Eleven impenetrable particles of unequal masses

Point particles of masses 3, 2, 4, 4, 1, 1, 2, 2, 4, 6 and 4 keep that order in a hard box of length 1. H = −Σ(1/mᵢ)∂ᵢ², and ψ vanishes at every contact, so this is a billiard in an 11-simplex. Bound its ground energy E, in units of π².

Bounds are rounded outwards (lower ones down, upper ones up). Percentages come from the printed bounds.

Equal masses m are free fermions with E = 506/m, and adding mass lowers E, so 253/3 ≤ E ≤ 506.

Let s₀, …, s₁₁ be the gaps. Their product φ is positive, and its local energy Hφ/φ, whose minimum is a lower bound (Barta), is 2/(3s₀s₁) + 1/(s₁s₂) + 1/(2s₂s₃) + 1/(2s₃s₄) + 2/(s₄s₅) + 2/(s₅s₆) + 1/(s₆s₇) + 1/(s₇s₈) + 1/(2s₈s₉) + 1/(3s₉s₁₀) + 1/(2s₁₀s₁₁). Apply AM–GM with the weights (6, 6, 4, 4, 8, 7, 5, 6, 4, 3, 6)/59. The resulting monomial is least at s = (6, 12, 10, 8, 12, 15, 12, 11, 10, 7, 9, 6)/118, so π²E ≥ 8×59³/(6¹²·7¹⁴·8¹⁶·9⁹·10²⁵·11¹¹·12⁴⁸·15¹⁵·16¹²·18⁹·24⁶)^(1/59), or E ≥ 126.0.

Dropping the kinetic energy of every (k + 1)-th particle turns it into a wall that may stand anywhere. A block between walls costs e/length², and by Hölder the blocks together cost at least (Σ∛e)³. Unequal blocks are triangles and tetrahedra, certified by finite elements. Their e and all cube roots are rounded down.

k | frozen particles | blocks' masses and e | cost
1 | 1, 3, 5, 7, 9, 11 | (2) 1/2; (4) 1/4; (1) 1; (2) 1/2; (6) 1/6 | (0.793 + 0.629 + 1 + 0.793 + 0.550)³ ≥ 53.36
1 | 2, 4, 6, 8, 10 | (3) 1/3; (4) 1/4; (1) 1; (2) 1/2; (4) 1/4; (4) 1/4 | (0.693 + 0.629 + 1 + 0.793 + 0.629 + 0.629)³ ≥ 83.62
2 | 1, 4, 7, 10 | (2, 4) 1.821; (1, 1) 5; (2, 4) 1.821; (4) 1/4 | (1.221 + 1.709 + 1.221 + 0.629)³ ≥ 109.2
2 | 2, 5, 8, 11 | (3) 1/3; (4, 4) 5/4; (1, 2) 3.643; (4, 6) 1.031 | (0.693 + 1.077 + 1.538 + 1.010)³ ≥ 80.50
2 | 3, 6, 9 | (3, 2) 2.062; (4, 1) 2.812; (2, 2) 5/2; (6, 4) 1.031 | (1.272 + 1.411 + 1.357 + 1.010)³ ≥ 128.7
3 | 1, 5, 9 | (2, 4, 4) 4.581; (1, 2, 2) 9.163; (6, 4) 1.031 | (1.660 + 2.092 + 1.010)³ ≥ 107.9
3 | 2, 6, 10 | (3) 1/3; (4, 4, 1) 6.327; (2, 2, 4) 5.629; (4) 1/4 | (0.693 + 1.849 + 1.778 + 0.629)³ ≥ 121.2
3 | 3, 7, 11 | (3, 2) 2.062; (4, 1, 1) 9.474; (2, 4, 6) 4.058 | (1.272 + 2.115 + 1.595)³ ≥ 123.6
3 | 4, 8 | (3, 2, 4) 4.873; (1, 1, 2) 11.25; (4, 6, 4) 3.132 | (1.695 + 2.240 + 1.463)³ ≥ 157.2

Each particle moves in k of its k + 1 rows, so E ≥ 53.36 + 83.62 ≥ 136.9, E ≥ (109.2 + 80.50 + 128.7)/2 ≥ 159.2 and E ≥ (107.9 + 121.2 + 123.6 + 157.2)/3 ≥ 169.9. From above, try Πsᵃ, with a power a for each gap.

gap | adjacent Σ1/m | a | Σ(1/m)/(2a − 1) | mean s
s₀ | 1/3 | 5/4 | 2/9 | 3.5/47 = 0.074
s₁ | 1/3 + 1/2 = 5/6 | 3/2 | 5/12 | 4/47 = 0.085
s₂ | 1/2 + 1/4 = 3/4 | 3/2 | 3/8 | 4/47 = 0.085
s₃ | 1/4 + 1/4 = 1/2 | 5/4 | 1/3 | 3.5/47 = 0.074
s₄ | 1/4 + 1 = 5/4 | 7/4 | 1/2 | 4.5/47 = 0.096
s₅ | 1 + 1 = 2 | 2 | 2/3 | 5/47 = 0.106
s₆ | 1 + 1/2 = 3/2 | 7/4 | 3/5 | 4.5/47 = 0.096
s₇ | 1/2 + 1/2 = 1 | 3/2 | 1/2 | 4/47 = 0.085
s₈ | 1/2 + 1/4 = 3/4 | 3/2 | 3/8 | 4/47 = 0.085
s₉ | 1/4 + 1/6 = 5/12 | 5/4 | 5/18 | 3.5/47 = 0.074
s₁₀ | 1/6 + 1/4 = 5/12 | 5/4 | 5/18 | 3.5/47 = 0.074
s₁₁ | 1/4 | 1 | 1/4 | 3/47 = 0.064

With Σ(2a + 1) = 47 and the fourth column's sum, Dirichlet's integral gives π²E ≤ 46×45×(863/180)/4. A polynomial factor improves on it:

degree | terms | E ≤ | excess over 169.9 | time
0 | 1 | 251.4 | 48% | 5 ms
1 | 12 | 245.6 | 45% | 6 ms
2 | 78 | 230.1 | 35% | 10 ms
3 | 364 | 223.2 | 31% | 0.3 s

So 169.9 ≤ E ≤ 223.2, where the lower bound is that of k = 3. The last trial state has the mean gaps (0.064, 0.085, 0.083, 0.073, 0.100, 0.117, 0.106, 0.092, 0.084, 0.069, 0.068, 0.059).